Spin conditions in density-matrix bounds: trioxidane (HOOOH) with its H1–O1–O2–O3 dihedral at 120°, (6e, 6o)

The model geometry is C2, with these bond lengths in Å: O1–O2, O2–O3 1.40; O1–H1, O3–H2 0.97. Angles: O3–O2–O1 108°, H1–O1–O2 103°. Dihedral: O3–O2–O1–H1 82°. From there the two halves turn rigidly about O1–O2, until the dihedral H1–O1–O2–O3 is 120°. H is the Coulomb Hamiltonian of 6 electrons in the 6 natural orbitals of a CASSCF/def2-SVP solution, averaged equally over triplet and singlet, with 10 inner orbitals kept full. This finite model is defined by its integrals in double precision, and its lower bounds say nothing about the continuum.

Orbitals (main atomic weights):
1: σ(O3–H2); O3 2p 61%, H2 1s 28%
2: σ(O1–O2); O1 2p 48%, O2 2p 47%
3: π*(O–O); O2 2p 55%, O3 2p 37%
4: σ*(O2–O3); O3 2p 42%, O2 2p 37%
5: σ*(O1–O2); O2 2p 46%, O1 2p 40%
6: σ*(O3–H2); H2 1s 61%, O3 2p 24%

The determinant Φ with occupations |221100⟩ and unpaired spins up lies at −225.1197 hartree. E is H's lowest triplet eigenvalue, in millihartree (mEh) from there, and −E will be called the correlation energy. How much does each way of imposing the spin tighten the lower bound, and can the bounds order the triplet and the singlet of this H?

Energy bounds are rounded outwards (lower ones down, upper ones up), unless marked ≈. The gaps and percentages that follow come from the printed numbers.

⟨H⟩ is linear in the one- and two-electron density matrices (the moments), so its minimum under conditions that every state obeys is a lower bound, here certified in interval arithmetic. The minimizing moments are called the optimum. With annihilators a, occupations n = a†a and their total N, ⟨B†B⟩ ≥ 0 for any linear combination B of monomials aa (D), a†a† (Q) or a†a (G). For aaa (T1) or a†aa (T2), the three-electron terms cancel in ⟨B†B + BB†⟩ ≥ 0. T2′ is ⟨B†B + CC†⟩ ≥ 0, where C is of type a†aa and B adds single annihilators to it.

Full CI (189 triplet functions) gives a state Ψ with the leading weights |221100⟩ 0.949, |201120⟩ 0.025, |021102⟩ 0.0091, |212010⟩ 0.0046, |211020⟩ 0.0027, |211200⟩ 0.0014 and occupations 1.976, 1.936, 1.004, 0.996, 0.065, 0.023. Ψ proves E ≤ −68.294 and is numerically exact, so a lower bound's gap to that is its own slack. The lowest singlet (led by |222000⟩ 0.938, |202020⟩ 0.022) is at most −311.923, the lowest quintet (led by |211110⟩ 0.985, |011112⟩ 0.0098) is at most 363.1 and the lowest septet (led by |111111⟩ 1.00) is at most 1100.1.

With only ⟨X(N − 6)⟩ = 0, for X = 1 or a†a, every spin is admitted, so the singlet caps the bound at −311.923. ⟨X(S_z − 1)⟩ = 0 admits every S ≥ 1. ⟨S²⟩ = 2 on spin-averaged moments admits mixtures, such as 2/3 singlet and 1/3 quintet (2/3×0 + 1/3×6 = 2). Those trial states give 2/3×(−311.923) + 1/3×363.1 ≈ −86.9, which is below E and caps that bound. One can also fix ⟨S²⟩ together with any S_z of the triplet. In the top component, S_z = 1, which is Ψ's and has 4 ↑ and 2 ↓ electrons, ⟨S₋S₊⟩ = 2 − 1×2 = 0, so ⟨XS₊⟩ = 0 as well.

Lower bounds on E, with gaps over the correlation energy (– was not run):
imposed | moments | DQG | DQG+T1 | DQG+T1+T2′ | seconds | ⟨S²⟩ at DQG
no spin | 372 | −318 (366%) | −313 (358%) | −313 (358%) | 0.3/0.5/3.9 | 0.01
S², averaged | 372 | −123.8 (81%) | −90.1 (32%) | −89.2 (31%) | 0.3/0.5/2.9 | 2.00
S_z = 1 alone | 948 | −69.569 (1.9%) | −68.434 (0.20%) | – | 1.9/3.4 | 2.00
S², S_z = 0 | 948 | −123.7 (81%) | −90.0 (32%) | – | 1.9/2.4 | 2.00
S², S_z = 1, S₊ | 948 | −69.519 (1.8%) | −68.428 (0.20%) | −68.303 (0.013%) | 2.2/3.4/18 | 2.00

The top component closes 98% of the averaged DQG gap. In a true triplet, the projection theorem gives that component's n↑, n↓ = n/2 ± 1/2 ⟨s·S⟩ for an orbital with occupation n and spin s. At the DQG optima (uncertified):
orbital | n↑, n↓ in Ψ | top component | averaged n | averaged ⟨s·S⟩ | implied n↑, n↓
1 | 0.990, 0.986 | 0.990, 0.986 | 1.916 | 0.082 | 0.999, 0.917
2 | 0.973, 0.963 | 0.973, 0.960 | 1.696 | 0.394 | 1.045, 0.651
3 | 0.998, 0.006 | 0.998, 0.008 | 1.630 | 0.527 | 1.079, 0.552
4 | 0.991, 0.005 | 0.989, 0.005 | 0.370 | 0.513 | 0.442, −0.072
5 | 0.036, 0.029 | 0.039, 0.029 | 0.314 | 0.410 | 0.362, −0.048
6 | 0.012, 0.011 | 0.012, 0.011 | 0.074 | 0.074 | 0.074, 0.000
No triplet has n₂↑ = 1.045, n₃↑ = 1.079, n₄↓ = −0.072 or n₅↓ = −0.048.

Even in the top component, the DQG optimum violates T1, for example on orbitals 1 [σ(O3–H2)], 2 [σ(O1–O2)], 4 [σ*(O2–O3)] and 6 [σ*(O3–H2)]. Take B₁ = a₆↑a₂↑a₁↓ and B₂ = a₆↑a₄↑a₁↓ (braces are anticommutators).
rounded mean of | Ψ | DQG
{B₁†, B₁} = n₁↓n₂↑n₆↑ + (1−n₁↓)(1−n₂↑)(1−n₆↑) = 1 − n₁↓ − n₂↑ − n₆↑ + n₁↓n₂↑ + n₁↓n₆↑ + n₂↑n₆↑ | 0.0007 | 0.0004
{B₂†, B₂} = n₁↓n₄↑n₆↑ + (1−n₁↓)(1−n₄↑)(1−n₆↑) | 0.0004 | −0.0002
{B₁†, B₂} = [n₁↓n₆↑ − (1−n₁↓)(1−n₆↑)]a†₂↑a₄↑ = −(1 − n₁↓ − n₆↑)a†₂↑a₄↑ | 0.0000 | −0.0008
The last column's −0.0002 for B₂ is already impossible, and the cross term makes it worse. For B = B₁ + B₂, ⟨B†B + BB†⟩ = 0.0004 − 0.0002 − 2×0.0008 = −0.0014, against 0.0011 in Ψ. Alone, this 2×2 block gives E ≥ −69.517, closing 0.2% of the gap.

There too, the DQG optimum violates T2, for example on orbitals 1 [σ(O3–H2)], 2 [σ(O1–O2)], 4 [σ*(O2–O3)], 5 [σ*(O1–O2)] and 6 [σ*(O3–H2)]. Take B₁ = a†₂↑a₆↑a₄↓ and B₂ = a†₅↑a₆↑a₁↓.
rounded mean of | Ψ | DQG
{B₁†, B₁} = (1−n₂↑)n₄↓n₆↑ + n₂↑(1−n₄↓)(1−n₆↑) = n₂↑ − n₂↑n₄↓ − n₂↑n₆↑ + n₄↓n₆↑ | 0.9586 | 0.9609
{B₂†, B₂} = n₁↓(1−n₅↑)n₆↑ + (1−n₁↓)n₅↑(1−n₆↑) | 0.0008 | 0.0000
{B₁†, B₂} = −[n₆↑ + (1−n₆↑)]a†₄↓a†₅↑a₂↑a₁↓ = −a†₄↓a†₅↑a₂↑a₁↓ | 0.0151 | 0.0202
In the last column B₂ has a mean square of about zero, which by Cauchy–Schwarz leaves no room for such a cross term. For B = B₁ − 29B₂, ⟨B†B + BB†⟩ = 0.9609 + 841×0.0000 − 58×0.0202 = −0.2107, against 0.7556 in Ψ. Alone, this 2×2 block gains next to nothing.

With averaged moments, the DQG optimum violates T1, for example on orbitals 2 [σ(O1–O2)], 3 [π*(O–O)] and 5 [σ*(O1–O2)]. Take B₁ = a₅↓a₃↑a₂↑ and B₂ = a₅↑a₃↓a₂↑.
rounded mean of | averaged Ψ | DQG
{B₁†, B₁} = n₂↑n₃↑n₅↓ + (1−n₂↑)(1−n₃↑)(1−n₅↓) = 1 − n₂↑ − n₃↑ − n₅↓ + n₂↑n₃↑ + n₂↑n₅↓ + n₃↑n₅↓ | 0.003 | 0.036
{B₂†, B₂} = n₂↑n₃↓n₅↑ + (1−n₂↑)(1−n₃↓)(1−n₅↑) | 0.003 | 0.023
{B₁†, B₂} = [n₂↑ + (1−n₂↑)]a†₃↑a†₅↓a₅↑a₃↓ = a†₃↑a†₅↓a₅↑a₃↓ | 0.000 | 0.051
In the last column the cross term's size exceeds the Cauchy–Schwarz limit √(0.036×0.023) = 0.029. For B = B₁ − B₂, ⟨B†B + BB†⟩ = 0.036 + 0.023 − 2×0.051 = −0.043, against 0.006 in the averaged Ψ.

The singlet is bounded with averaged moments and ⟨S²⟩ = 0. With the top component's bounds and the two trial energies, that encloses its height above the triplet.
conditions | singlet ≥ | at least | at most
DQG | −316.92 | −316.92 − (−68.294) = −248.626 | −311.923 − (−69.519) = −242.404
DQG+T1 | −312.930 | −312.930 − (−68.294) = −244.636 | −311.923 − (−68.428) = −243.495
DQG+T1+T2′ | −312.046 | −312.046 − (−68.294) = −243.752 | −311.923 − (−68.303) = −243.620
DQG proves that the singlet is the lower of the two in these orbitals, and the last rung pins the splitting to a width of 0.132, or 0.054% of the trial energies' difference.